Grand potential of free fermions on the triangular lattice with two types of bond at T = 1

The infinite triangular lattice has a site at each integer (r₁,r₂). Sites that differ by (1,0) or (0,1) share a bond of type 1, and those that differ by (1,−1) share a bond of type 2. Spinless fermions hop with the one-particle matrix h, whose elements are −2 on type 1 and −1 on type 2, at zero chemical potential. With Boltzmann's constant 1, bound W = −T ln 2 − Ω, where Ω is the grand potential per site.

Bounds are rounded outwards (lower ones down, upper ones up), and the gaps between them come from the printed numbers.

Over h's eigenvalues ε, Ω = ⟨ε⟩/2 − T⟨ln 2cosh(ε/2T)⟩. So W is the mean of g(x) = ln cosh((1/2)√x) over the spectrum of x = h². As a sum of T ln(1 + x/ν²) over Matsubara frequencies ν, g has derivatives of alternating sign. The largest absolute row sum of h is 10, so x ≤ 100.

Summing the squares in a row of hᵏ gives the diagonal of h²ᵏ.
h²: 4×2² + 2×1² = 18; h⁴: 18² + 4×8² + 12×4² + 2×1² = 774; h⁶: 4×84² + 2×51² + 48² + 4×30² + 12×24² + 4×12² + 4×8² + 4×6² + 2×1² = 47220.

For k = 0, 1, …, the moments mₖ = ⟨xᵏ⟩ begin 1, 18, 774, 47220, 3422790, 271315548, 22610059164, 1943449763112. The means of (100 − x)xᵏ begin 82, 1026, 30180, 1299210, 70963452, 4521495636.

A Gauss, Radau or Lobatto rule replaces the spectrum by a few weighted nodes with the same moments up to order K, fixing none, one or both ends of x's range as nodes. The others are the roots of a polynomial that is orthogonal under the weight which vanishes at those ends. The rule integrates a Hermite interpolant of g, whose remainder has one sign, so rules with a node at 0 give lower bounds and the others upper bounds.
K = 1: Lobatto gives (41/50) g(0) + (9/50) g(100), so W ≥ 0.775.
   Gauss gives g(18), so W ≤ 1.443.
K = 2: Radau gives (25/43) g(0) + (18/43) g(43), so W ≥ 1.082.
   Radau gives 0.9373 g(513/41) + (225/3587) g(100) ≈ 1.0349 + 0.2702, so W ≤ 1.306.
K = 3: Lobatto gives 0.4712 g(0) + 0.49416 g(5030/171) + 0.03464 g(100) ≈ 0 + 0.9997 + 0.1492, so W ≥ 1.148.
   Gauss, from the roots of 75x² − 5548x + 41814, gives 0.8335 g(8.517) + 0.16654 g(65.456) ≈ 0.6824 + 0.5583, so W ≤ 1.241.
K = 4: Radau, from the roots of 6969x² − 696165x + 11653085, gives 0.3875 g(0) + 0.52572 g(21.27) + 0.086737 g(78.63) ≈ 0 + 0.853 + 0.324, so W ≥ 1.177.
   Radau, from the roots of 118507x² − 6297545x + 35179755, gives 0.74203 g(6.343) + 0.23503 g(46.80) + 0.022944 g(100) ≈ 0.478 + 0.641 + 0.099, so W ≤ 1.218.

Gaps are relative to the last row's midpoint, W ≈ 1.20, and some odd K are skipped.
K | W ≥ | W ≤ | gap/W
5 | 1.186 | 1.206 | 1.7%
6 | 1.1924 | 1.2010 | 0.72%
7 | 1.1948 | 1.1990 | 0.35%
8 | 1.1960 | 1.1981 | 0.18%
10 | 1.19678 | 1.19725 | 0.039%
12 | 1.19696 | 1.19708 | 0.010%
14 | 1.197001 | 1.197031 | 0.0025%
16 | 1.1970120 | 1.1970196 | 0.00063%
18 | 1.1970148 | 1.1970168 | 0.00017%
19 | 1.1970152 | 1.1970163 | 9.2×10⁻⁵%
These rules and 20 exact moments took 0.2 s. The high-temperature series begins 9/4 − 129/32 + 787/48 − 92361/1024 ≈ −75.58, with growing terms. At K = 8, knowing only x ≤ 200 gives W ≤ 1.1986, and having no ceiling W ≤ 1.1990, which multiply the gap by 1.2 and 1.4.

The derivatives of ½√x tanh(√x/2T) and of √x alternate too. At K = 19, the first gives the energy −1.642564 ≤ ⟨H − μN⟩ ≤ −1.642551 per site, hence for the entropy s = (⟨H − μN⟩ − Ω)/T, 0.247598 ≤ s ≤ 0.247613. The second gives −1.775 ≤ Ω ≤ −1.754 at T = 0.